7 repelling beads joined by 10 springs

Classical beads a to g move in a plane. Each of the springs ab, bc, bd, be, cd, ce, cf, cg, de, df has the energy r²/2, and each of the 21 pairs of beads adds −ln r, r being their distance. Springs can cross. Enclose the lowest energy E₀.

Bounds are rounded outwards (lower ones down, upper ones up), the best c down, and energies in other dimensions up. Unless stated otherwise, gaps come from the printed bounds.

For any w > 0, −ln r ≥ m(w) − wr²/2 with m = (1 + ln w)/2, and equality at w = 1/r². Giving each pair a weight w leaves Σ m(w) plus a quadratic form in the positions, with the matrix Ω = L − L(w), where L is the springs' graph Laplacian and L(w) that of the weights. So Ω ⪰ 0 proves E₀ ≥ Σ m(w).

Equal weights. The degrees are 1, 4, 5, 4, 3, 2, 1, and det(λ − L) = λ(λ² − 6λ + 4)(λ⁴ − 14λ³ + 66λ² − 120λ + 70). Its lowest nonzero root, 0.7639, must cover the eigenvalue 7w of L(w), so w = 0.1091 (rounded down) and E₀ ≥ −12.77.

Paths. There are 10, 9, 2 pairs at graph distances D = 1, 2, 3. Try w = c/D². By Cauchy–Schwarz a pair's r² is at most D times the sum of r² along a shortest path, so it loads each spring there by c/D, shared equally among such paths. The eight heaviest loads, divided by c, are
cg: 1 + 4/2 + 1/3 = 3.3333
ab: 1 + 3/2 + 2/3 = 3.1667
bc: 1 + (5/2)/2 + (3/2)/3 = 2.75
cf: 1 + 2/2 + (1/2)/3 = 2.1667
bd: 1 + (3/2)/2 + (1/2)/3 = 1.9167
ce: 1 + (3/2)/2 = 1.75
df: 1 + 1/2 + (1/2)/3 = 1.6667
be cd: 1 + 1/2 = 1.5
Loads up to 1 keep Ω ⪰ 0, so c ≈ 0.3000. The unrounded c gives m ≈ −0.1020, −0.7951, −1.2006 and E₀ ≥ −10.58. Testing Ω directly allows c = 0.3879, for −7.88.

Free weights. E is convex in the Gram matrix of the beads, so its minimum in 6 dimensions is easy to find, and its unrounded distances give the best w, here rounded down.
pairs | D | r | w | m | r in 2D
ab | 1 | 1.865 | 0.287 | −0.1241 | 1.87
bc | 1 | 1.823 | 0.3 | −0.1020 | 1.94
bd | 1 | 1.356 | 0.543 | 0.1947 | 1.31
be | 1 | 1.073 | 0.868 | 0.4292 | 1.01
cd | 1 | 1.051 | 0.904 | 0.4495 | 1.03
ce | 1 | 1.221 | 0.67 | 0.2998 | 1.13
cf | 1 | 1.422 | 0.494 | 0.1474 | 1.39
cg | 1 | 1.936 | 0.266 | −0.1621 | 1.94
de | 1 | 1.080 | 0.856 | 0.4223 | 1.13
df | 1 | 1.293 | 0.598 | 0.2429 | 1.31
ac | 2 | 3.667 | 0.0743 | −0.7998 | 3.80
ad | 2 | 3.147 | 0.1 | −0.6513 | 3.10
ae | 2 | 2.811 | 0.126 | −0.5357 | 2.78
bf | 2 | 2.620 | 0.145 | −0.4655 | 2.61
bg | 2 | 3.605 | 0.0769 | −0.7826 | 3.78
dg | 2 | 2.963 | 0.113 | −0.5902 | 2.96
ef | 2 | 2.191 | 0.208 | −0.2851 | 2.25
eg | 2 | 2.942 | 0.115 | −0.5814 | 2.82
fg | 2 | 2.666 | 0.14 | −0.4831 | 2.64
af | 3 | 4.389 | 0.0519 | −0.9792 | 4.36
ag | 3 | 5.319 | 0.0353 | −1.1719 | 5.59
Ω has the diagonal 0.326, 1.78, 2.292, 0.886, 0.157, 0.363, 0.254, and exact elimination finds only the positive pivots 0.326, 0.218, 0.952, 0.07, 0.002, 0.002. So E₀ ≥ −5.529. Weights of 14 digits (<0.01 s) give −5.502, and with the best of 150 descents in 2D,
−5.502 ≤ E₀ ≤ −5.473.

Relative to the spring energy, which the virial theorem fixes at 10.5, the gap is 69% with equal weights, 49% with paths, 23% with the best c and 0.28% with free weights. The relaxed optimum spans 3 dimensions (numerically), with Σx² = 17.2, 3.50, 0.618 along its principal axes. The trial has Σx² = 18.7, 3.16. Of the gap, from unrounded values, 5.5% is the quadratic form Ω, and the tangents lose 94.5%, led by the rows of ce (20.0%), bc (13.5%) and be (12.0%). The best energies found in 1D (−4.324) and in 3D (−5.501) obey the same bound.